Chiral Rabi model with a Stark term: lowest level of a sector

A doublet (σz = ±1, σ₊ = σ₋† = |↑⟩⟨↓|) couples to untruncated oscillators a and b. In units of a's quantum,
H = a†a + b†b + 0.25σz a†a + 1.5(aσ₊ + a†σ₋) + 1.5(b†σ₊ + bσ₋).
Enclose the lowest energy E among the states that H connects to |0,0,↑⟩ (no quanta in a, none in b).

Bounds are rounded outwards (lower ones down, upper ones up). Gaps, misses and percentage errors come from the printed numbers.

bσ₋ annihilates |0,0,↑⟩, and a†σ₋ and b†σ₊ alternately generate |0,0,↑⟩, |1,0,↓⟩, |1,1,↑⟩, |2,1,↓⟩, |2,2,↑⟩, …. In this chain d(n) = ⟨n|H|n⟩ and β(n) = ⟨n−1|H|n⟩², counting sites from 0.
|j,j,↑⟩: d(2j) = j + j + 0.25j = 2.25j, β(2j) = 2.25j.
|j+1,j,↓⟩: d(2j+1) = (j+1) + j − 0.25(j+1) = 1.75j + 0.75, β(2j+1) = 2.25(j+1).
Thus d = 0, 0.75, 2.25, 2.5, 4.5, 4.25, 6.75, 6, … and β = 0, 2.25, 2.25, 4.5, 4.5, 6.75, 6.75, 9, ….

For any weight q > 0, a link can lower the energy by at most qψ(n)² + (β/q)ψ(n−1)², by a completed square. So H ≥ diag R, with R(n) = d(n) − q(n) − β(n+1)/q(n+1) and q(0) = 0. The weights q(2j) = 2j and q(2j+1) = 1.25(j+1) give
R(2j) = 2.25j − 2j − 1.8 = 0.25j − 1.8,
R(2j+1) = 1.75j + 0.75 − 1.25(j+1) − 1.125 = 0.5j − 1.625.
So R = −1.8, −1.625, −1.55, −1.125, −1.3, … and E ≥ R(0) = −1.8.

Now keep sites 0 to 7 exact. For the tail, q(2j) = 2j and q(2j+1) = 1.5(j+1) give
R(2j) = 2.25j − 2j − 1.5 = 0.25j − 1.5,
R(2j+1) = 1.75j + 0.75 − 1.5(j+1) − 1.125 = 0.25j − 1.875.
Beyond site 7, R(n) ≥ R(9) = −0.875 ≥ x = −1.596, so there the pivots of H − x, eliminated inwards by p(n) = d(n) − x − β(n+1)/p(n+1), are at least q(n). From q(8) = 8, rounding down:
p(7): 7.596 − 9/8 → 6.471
p(6): 8.346 − 9/6.471 → 6.955
p(5): 5.846 − 6.75/6.955 → 4.875
p(4): 6.096 − 6.75/4.875 → 4.711
p(3): 4.096 − 4.5/4.711 → 3.14
p(2): 3.846 − 4.5/3.14 → 2.412
p(1): 2.346 − 2.25/2.412 → 1.413
p(0): 1.596 − 2.25/1.413 → 0.003
All are positive, so E ≥ −1.596. The state ψ = (47, −50, 31, −21, 9, −5, 2, −1) has Σψ² = 6222 and Σdψ² = 1875 + 2162.25 + 1102.5 + 364.5 + 106.25 + 27 + 6 = 5643.5, and the links subtract 2(2350√2.25 + 1550√2.25 + 651√4.5 + 189√4.5 + 45√6.75 + 10√6.75 + 2√9) ≥ 15561.6, so ⟨H⟩ ≤ (5643.5 − 15561.6)/6222 ≤ −1.594.

The coupling lowers the level by S = d(0) − E ≈ 1.59. Each row is a separate certificate, whose pivots keep more digits than the worked ones.
last site kept | lower (pivots) | upper (chain cut there) | gap/S | time
1 | −1.70 | −1.17 | 0.33 | 3 ms
2 | −1.63 (tail) | −1.43 | 0.13 | 3 ms
4 | −1.597 | −1.580 | 0.011 | 3 ms
6 | −1.59451 | −1.59381 | 4.4e-4 | 3 ms
9 | −1.5944242 | −1.5944221 | 1.3e-6 | 4 ms
11 | −1.594423879 | −1.594423856 | 1.4e-8 | 4 ms
(tail): set by the least R further out.

The bound −1.8 misses by 13% of S, of which 82% is ⟨R⟩ − R(0) and 18% the dropped squares. Uncertified, ⟨a†a⟩ ≈ 0.740, ⟨b†b⟩ ≈ 0.265 and ⟨σz⟩ ≈ 0.049.

Second-order perturbation theory about site 0 gives 0 − 2.25/0.75 ≈ −3.000, which is too low by 88% of S. Fourth order adds (2.25/0.75²)(2.25/0.75 − 2.25/2.25) ≈ 8.000, and the sum, 5.000, is too high by 415% of S.

With the couplings scaled by λ, new round weights, and the miss and S taken from each row's upper bound:
λ | bound from the least R | E | its miss/S
0.25 | −0.1875 | [−0.1648, −0.1647] | 14%
0.5 | −0.6250 | [−0.5359, −0.5358] | 17%
1.5 | −3.375 | [−3.075, −3.074] | 9.8%
2 | −5.625 | [−5.068, −5.067] | 11%
3 | −13.50 | [−10.73, −10.72] | 26%